Free energy of a mixed-spin Heisenberg cluster of seven sites

Quantum spins a, c, d, e, f, g of size 1/2 and b of size 5/2 have H = ΣJ S·S′ = a·b + b·c + b·d + b·e + b·g − (a·e + a·f + c·d + d·e). With ħ and Boltzmann's constant 1, bound F = −T ln Z at T = 3.

Bounds are rounded outwards (lower ones down, upper ones up), and the gaps between them come from the printed numbers.

There are 2⁶ × 6 = 384 states. With X = S(S + 1) = 3/4 and 35/4, the means mₙ of Hⁿ over them are m₁ = 0, m₂ = ΣJ²XX′/3 = (5×(3/4)×(35/4) + 4×(3/4)²)/3 = 187/16 and, with three triangles, abe, bcd and bde, m₃ = (2/3)ΣΠ(JX) − ΣJ³XX′/6 = (2/3)(−3×315/64) − (489/16)/6 = −239/16. Exact integer traces give the next ones as 91021/256, −41335/32, 68641799/4096, −410144819/4096.

Adding angular momenta, b·(a + c + d + e + g) ≥ −35/4, −a·(e + f) ≥ −1/2 and −d·(c + e) ≥ −1/2, so H ≥ −39/4. Likewise b·(a + c + d + e + g) ≤ 25/4, −a·(e + f) ≤ 1 and −d·(c + e) ≤ 1, so H ≤ 33/4.

Z/384 is the mean over the spectrum of φ(x) = exp(−(1/3)x), whose derivatives alternate in sign. A Gauss, Radau or Lobatto rule replaces the spectrum by a few weighted nodes with the same first K moments. It fixes none, one or both of those two ends as nodes, and the others are the roots of an orthogonal polynomial. By Hermite's remainder it overestimates Z if it has a node at −39/4, and otherwise underestimates it.
K = 2: Radau gives (187/1708) φ(−39/4) + 0.8905 φ(187/156) ≈ 2.824 + 0.597, so F ≥ −21.542.
   Radau gives (99/116) φ(−17/12) + (17/116) φ(33/4) ≈ 1.369 + 0.009, so F ≤ −18.813.
K = 3: Lobatto gives 0.065074 φ(−39/4) + 0.8541 φ(−83/2200) + 0.08081 φ(33/4) ≈ 1.6783 + 0.8649 + 0.0052, so F ≥ −20.659.
   Gauss, from the roots of 2992x² + 3824x − 34969, gives 0.408129 φ(−4.11695) + 0.5919 φ(2.839) ≈ 1.6099 + 0.2298, so F ≤ −19.680.
K = 4: Radau, from the roots of x² − 1.073x − 8.869, gives 0.02916 φ(−39/4) + 0.5245 φ(−2.490) + 0.4463 φ(3.563) ≈ 0.752 + 1.203 + 0.136, so F ≥ −20.065.
   Radau, from the roots of x² + 3.3863x − 8.7009, gives 0.28399 φ(−5.0943) + 0.6818 φ(1.708) + 0.03421 φ(33/4) ≈ 1.552 + 0.386 + 0.002, so F ≤ −19.839.
K = 5: Lobatto, from the roots of x² + 0.6925x − 8.803, gives 0.02141 φ(−39/4) + 0.4147 φ(−3.333) + 0.5457 φ(2.641) + 0.01820 φ(33/4) ≈ 0.552 + 1.260 + 0.226 + 0.001, so F ≥ −19.990.
   Gauss, from the roots of x³ + 3.31587x² − 26.1835x − 23.8167, gives 0.12724 φ(−6.695) + 0.55935 φ(−0.8426) + 0.31341 φ(4.222) ≈ 1.185 + 0.741 + 0.077, so F ≤ −19.935.
K = 6: Radau, from the roots of x³ + 0.029475x² − 22.657x + 5.3307, gives 0.0132732 φ(−39/4) + 0.223131 φ(−4.8879) + 0.526532 φ(0.23593) + 0.237064 φ(4.6225) ≈ 0.342 + 1.138 + 0.487 + 0.051, so F ≥ −19.959.
   Radau, from the roots of x³ + 5.4698x² − 18.890x − 42.558, gives 0.090331 φ(−7.2638) + 0.49387 φ(−1.6844) + 0.40705 φ(3.478) + 0.0087476 φ(33/4) ≈ 1.0171 + 0.8659 + 0.1277 + 0.0006, so F ≤ −19.948.

Twenty traces took 0.04 s. Gaps are relative to −T ln 384 − F, which is 2.10 at the last row's midpoint.
K | F ≥ | F ≤ | gap
6 | −19.9581 | −19.9481 | 0.48%
7 | −19.9552 | −19.9534 | 0.086%
8 | −19.95416 | −19.95390 | 0.012%
9 | −19.954074 | −19.954039 | 0.0017%
10 | −19.9540524 | −19.9540483 | 0.00020%
11 | −19.95405109 | −19.95405063 | 2.2×10⁻⁵%
For the lower bound at K = 6, the floor −9.59 from a certified diagonalization gives −19.9577.

The susceptibility has χT = tr M²e^(−H/T)/Z, with M = ΣSᶻ. The same rules bound that trace, on the spectrum weighted by M², and it is divided by the opposite bound on Z. The mean of M² over all states is ΣX/3 = 53/12, that of M²H is (2/9)ΣJXX′ = 163/24, and higher powers of H give 9619/192, 48145/384, 1204771/1024, 14721043/6144. With K = 12:
T | F ≥ | F ≤ | χT ≥ | χT ≤
12 | −71.911 | −71.910 | 3.850 | 3.851
6 | −36.734 | −36.733 | 3.301 | 3.302
3 | −19.955 | −19.954 | 2.361 | 2.362
3/2 | −12.900 | −12.899 | 1.288 | 1.289
3/4 | −10.587 | −10.578 | 0.65 | 0.68